Magnetization steps of spins 3/2 on a closed ladder of 3 rungs with crossed diagonals

All 6 sites have spin s = 3/2. H = Σ J Sᵢ·Sⱼ over 15 bonds:
J = 3 on 1–4, 2–5, 3–6
J = 1 on 1–2, 1–3, 1–5, 1–6, 2–3, 2–4, 2–6, 3–4, 3–5, 4–5, 4–6, 5–6
Bound the lowest energy E(S) of each total spin. With M the total Sᶻ, which M are provably the ground state's in H − hM?

Bounds on E(S) are rounded outwards (lower ones down, upper ones up). Gaps, steps and percentages come from the printed numbers.

The polarized state has E(9) = 12×2.25 + 3×6.75 = 47.25. A magnon Σ uᵢS⁻ᵢ lowers this by ε if εuᵢ = Σⱼ J sⱼ(uᵢ − uⱼ). Here Σⱼ J sⱼ is 10.5 on every site, which leads to ε(ε − 9)²(ε − 15)³ = 0. The largest ε is 15 (3-fold). With each spin split into 2s spins 1/2, magnons are bosons whose hard cores and SᶻSᶻ repulsion (J > 0) only raise the energy, so E(9 − k) ≥ 47.25 − 15k, and ε is the saturation field. A mode with this ε has u = 1 on {1} and −1 on {4}, and 0 elsewhere.

For S = 3, split H − 5M into solvable pieces, whose minima add up to a lower bound. S(A) sums the spins on the sites A, and a ⊗ b → c gives the sizes of two spins and of their sum. M′ is a piece's own M:
  S₁·S₄ − M′ is least at 3/2 ⊗ 3/2 → 0: −3.75 − 1×0 = −3.75; likewise S₂·S₅ and S₃·S₆
  0.5 S(1,2,4,5)² − 2M′ is least at spin 1: 0.5×2 − 2×1 = −1; likewise S(1,3,4,6)² and S(2,3,5,6)²
Bonds in several pieces get their full J: 3×1 = 3 on 1–4 (and bonds equivalent by symmetry). The pieces' fields total 2×2 + 1 = 5 on every site. Subtract the squares' s(s+1) terms, 22.5. The sum is −3×3.75 − 3×1 − 22.5 = −36.75, so at M = S, E(S) ≥ −36.75 + 5S.

A moment bound minimizes ⟨H⟩ requiring only ⟨O†O⟩ ≥ 0 for spin polynomials O of a given degree (at degree 3, scalars and vectors on connected sites), and that S² acts as S(S+1) in the moments used. From degree 2 it also uses two facts about a sector's lowest state: ⟨[H, Sᵢ·Sⱼ×Sₖ]⟩ = 0, and ⟨[O, [H, O]]⟩ ≥ 0 for O = Σ c Sᵢ·Sⱼ. At S = 3 the sizes are 2 (<0.1 s), 11 (<0.1 s) and 43 (0.2 s) moments. Certified bounds on E(S), with the pieces retuned for each S:
S | multiplets | magnons ≥ | pieces ≥ | degree 1 ≥ | degree 2 ≥ | degree 3 ≥ | trial ≤
8 | 5 | 32.250 | 32.250 | 26.249 | 31.583 | 32.249 | 32.250
7 | 15 | 17.250 | 18.250 | 12.916 | 17.583 | 18.101 | 18.251
6 | 35 | 2.250 | 5.250 | 1.249 | 5.249 | 5.249 | 5.251
5 | 64 | −12.750 | −4.750 | −8.751 | −5.417 | −5.417 | −4.749
4 | 96 | −27.750 | −13.750 | −17.084 | −14.417 | −14.417 | −13.749
3 | 120 | −42.750 | −21.750 | −23.751 | −21.751 | −21.751 | −21.749
2 | 120 | −57.750 | −26.750 | −28.751 | −27.417 | −27.404 | −26.749
1 | 90 | −72.750 | −30.750 | −32.084 | −31.415 | −31.304 | −30.749
0 | 34 | −87.750 | −33.750 | −33.751 | −33.751 | −33.751 | −33.749

Relative to the spectrum's width, about 47.25 + 33.749 = 80.999, the worst gaps to the trial energies are 67% for magnons (at S = 0), mere rounding for pieces, 7.4% for degree 1 (at S = 8), 0.82% for degree 2 (at S = 2) and 0.82% for degree 3 (at S = 4).

M = S is lowest wherever its trial energy − hS is below the lower bound − hS′ of every other spin S′. That proves these steps below saturation:
  M = 0 between h = 0 and −30.75 + 33.749 = 2.999
  M = 1 between h = −30.749 + 33.75 = 3.001 and −26.75 + 30.749 = 3.999
  M = 2 between h = −26.749 + 30.75 = 4.001 and −21.75 + 26.749 = 4.999
  M = 3 between h = −21.749 + 26.75 = 5.001 and −13.75 + 21.749 = 7.999
  M = 4 between h = −13.749 + 21.75 = 8.001 and −4.75 + 13.749 = 8.999
  M = 5 between h = −4.749 + 13.75 = 9.001 and 5.25 + 4.749 = 9.999
  M = 6 between h = 5.251 + 4.75 = 10.001 and 18.25 − 5.251 = 12.999
  M = 7 between h = 18.251 − 5.25 = 13.001 and 32.25 − 18.251 = 13.999
  M = 8 between h = 32.25 − 18.25 = 14 and 47.25 − 32.25 = 15
The widest of these, at M = 0, spans 20% of the saturation field.